Overlapping pair projectors on a tree of six sites

Each site has d states, and Pᵢⱼ projects two sites on the pair state (i,j) = Σₖ|kk⟩/√d. Enclose the lowest eigenvalue E₀ of
  (a) H = −3P₁₂ − 3P₂₃ − 2P₃₄ − 2P₃₅ − 2P₃₆, with d = 3
  (b) H = −P₁₂ − 2P₂₃ − 3P₃₄ − 2P₃₅ − 2P₃₆, with d = 4
  (c) H = −2P₁₂ − 3P₂₃ − 4P₃₄ − 4P₃₅ − 4P₃₆, with d = 3
  (d) H = −3P₁₂ − 3P₂₃ − 4P₃₄ − 4P₃₅ − 3P₃₆, with d = 4

Bounds, including intermediate ones, are rounded outwards (lower ones down, upper ones up). Percentages come from the rounded numbers as printed.

(a) Giving each term its own lowest eigenvalue, E₀ ≥ −12. Two projectors that share a site obey PP′P = P/d², so their ranges overlap by 1/d. Divide each bond's coupling into weights w for its two ends. Around one site, Σ wP is then at most the top eigenvalue of the Gram matrix with diagonal w and other entries √(ww′)/d. That matrix is diagonal plus rank one, so a number λ, no less than any w, is at least that eigenvalue if Σ w/(dλ − (d − 1)w) ≤ 1. Split −H into the left sides of
  3P₁₂ + 2P₂₃ ≤ 3.46, as 3/4.38 + 2/6.38 ≤ 0.9985
  P₂₃ + 2P₃₄ + 2P₃₅ + 2P₃₆ ≤ 3.6, as 1/8.8 + 2/6.8 + 2/6.8 + 2/6.8 ≤ 0.9960
So E₀ ≥ −7.06.

For an upper bound, take a + b + c with a = (1,2)(3,4)(5,6), b = (1,2)(3,5)(4,6), c = (1,2)(3,6)(4,5). Two such products, drawn together, form loops, and overlap by d^(loops − pairs). Pᵢⱼ multiplies that by 1 if i and j are an odd number of steps apart on a loop, by 1/d if an even number, and by 1/d² if on different loops. So
  ⟨a|H|a⟩ = −(5 + 7/9) = −52/9
  ⟨a|b⟩ = 1/3, ⟨a|H|b⟩ = −(1/3)(7 + 2/3 + 3/9) = −8/3
  ⟨a|c⟩ = 1/3, ⟨a|H|c⟩ = −(1/3)(7 + 2/3 + 3/9) = −8/3
  ⟨b|H|b⟩ = −(5 + 7/9) = −52/9
  ⟨b|c⟩ = 1/3, ⟨b|H|c⟩ = −(1/3)(7 + 2/3 + 3/9) = −8/3
  ⟨c|H|c⟩ = −(5 + 7/9) = −52/9
and ⟨H⟩ = [−52/9 + 2·(−8/3) + 2·(−8/3) − 52/9 + 2·(−8/3) − 52/9]/[1 + 2·(1/3) + 2·(1/3) + 1 + 2·(1/3) + 1] = −20/3 ≤ −6.6666.

Hence −7.06 ≤ E₀ ≤ −6.6666, a gap of 7.4% of the trial energy's depth below the spectrum's mean (at −4/3). Numerically (uncertified) E₀ ≈ −6.9099, so the upper bound has 62% of the slack.

(b) Term by term, E₀ ≥ −10. Split −H into the left sides of
  P₁₂ + (1/2)P₂₃ ≤ 1.06, as 1/1.24 + 0.5/2.74 ≤ 0.9890
  (3/2)P₂₃ + 3P₃₄ + 2P₃₅ + 2P₃₆ ≤ 3.92, as 1.5/11.18 + 3/6.68 + 2/9.68 + 2/9.68 ≤ 0.9965
So E₀ ≥ −4.98.

For an upper bound, take 2a + b + c with a = (1,2)(3,4)(5,6), b = (1,2)(3,5)(4,6), c = (1,2)(3,6)(4,5). So
  ⟨a|H|a⟩ = −(4 + 6/16) = −35/8
  ⟨a|b⟩ = 1/4, ⟨a|H|b⟩ = −(1/4)(6 + 2/4 + 2/16) = −53/32
  ⟨a|c⟩ = 1/4, ⟨a|H|c⟩ = −(1/4)(6 + 2/4 + 2/16) = −53/32
  ⟨b|H|b⟩ = −(3 + 7/16) = −55/16
  ⟨b|c⟩ = 1/4, ⟨b|H|c⟩ = −(1/4)(5 + 3/4 + 2/16) = −47/32
  ⟨c|H|c⟩ = −(3 + 7/16) = −55/16
and ⟨H⟩ = [4·(−35/8) + 4·(−53/32) + 4·(−53/32) − 55/16 + 2·(−47/32) − 55/16]/[4 + 4·(1/4) + 4·(1/4) + 1 + 2·(1/4) + 1] = −649/136 ≤ −4.7720.

Hence −4.98 ≤ E₀ ≤ −4.7720, a gap of 5.0% of the trial energy's depth below the spectrum's mean (at −5/8). Numerically E₀ ≈ −4.8769, so the upper bound has 50% of the slack.

(c) Term by term, E₀ ≥ −17. Split −H into the left sides of
  2P₁₂ + P₂₃ ≤ 2.19, as 2/2.57 + 1/4.57 ≤ 0.9971
  2P₂₃ + 4P₃₄ + 4P₃₅ + 4P₃₆ ≤ 7.19, as 2/17.57 + 4/13.57 + 4/13.57 + 4/13.57 ≤ 0.9982
So E₀ ≥ −9.38.

For an upper bound, take a + b + c with a = (1,2)(3,4)(5,6), b = (1,2)(3,5)(4,6), c = (1,2)(3,6)(4,5). So
  ⟨a|H|a⟩ = −(6 + 11/9) = −65/9
  ⟨a|b⟩ = 1/3, ⟨a|H|b⟩ = −(1/3)(10 + 4/3 + 3/9) = −35/9
  ⟨a|c⟩ = 1/3, ⟨a|H|c⟩ = −(1/3)(10 + 4/3 + 3/9) = −35/9
  ⟨b|H|b⟩ = −(6 + 11/9) = −65/9
  ⟨b|c⟩ = 1/3, ⟨b|H|c⟩ = −(1/3)(10 + 4/3 + 3/9) = −35/9
  ⟨c|H|c⟩ = −(6 + 11/9) = −65/9
and ⟨H⟩ = [−65/9 + 2·(−35/9) + 2·(−35/9) − 65/9 + 2·(−35/9) − 65/9]/[1 + 2·(1/3) + 2·(1/3) + 1 + 2·(1/3) + 1] = −9.

Hence −9.38 ≤ E₀ ≤ −9, a gap of 5.3% of the trial energy's depth below the spectrum's mean (at −17/9). Numerically E₀ ≈ −9.1929, so the upper bound has 51% of the slack.

(d) Term by term, E₀ ≥ −17. Split −H into the left sides of
  3P₁₂ + (3/2)P₂₃ ≤ 3.17, as 3/3.68 + 1.5/8.18 ≤ 0.9986
  (3/2)P₂₃ + 4P₃₄ + 4P₃₅ + 3P₃₆ ≤ 5.82, as 1.5/18.78 + 4/11.28 + 4/11.28 + 3/14.28 ≤ 0.9992
So E₀ ≥ −8.99.

For an upper bound, take 2a + 2b + c with a = (1,2)(3,4)(5,6), b = (1,2)(3,5)(4,6), c = (1,2)(3,6)(4,5). So
  ⟨a|H|a⟩ = −(7 + 10/16) = −61/8
  ⟨a|b⟩ = 1/4, ⟨a|H|b⟩ = −(1/4)(11 + 3/4 + 3/16) = −191/64
  ⟨a|c⟩ = 1/4, ⟨a|H|c⟩ = −(1/4)(10 + 4/4 + 3/16) = −179/64
  ⟨b|H|b⟩ = −(7 + 10/16) = −61/8
  ⟨b|c⟩ = 1/4, ⟨b|H|c⟩ = −(1/4)(10 + 4/4 + 3/16) = −179/64
  ⟨c|H|c⟩ = −(6 + 11/16) = −107/16
and ⟨H⟩ = [4·(−61/8) + 8·(−191/64) + 4·(−179/64) + 4·(−61/8) + 4·(−179/64) − 107/16]/[4 + 8·(1/4) + 4·(1/4) + 4 + 4·(1/4) + 1] = −1823/208 ≤ −8.7644.

Hence −8.99 ≤ E₀ ≤ −8.7644, a gap of 2.9% of the trial energy's depth below the spectrum's mean (at −17/16). Numerically E₀ ≈ −8.8701, so the lower bound has 53% of the slack.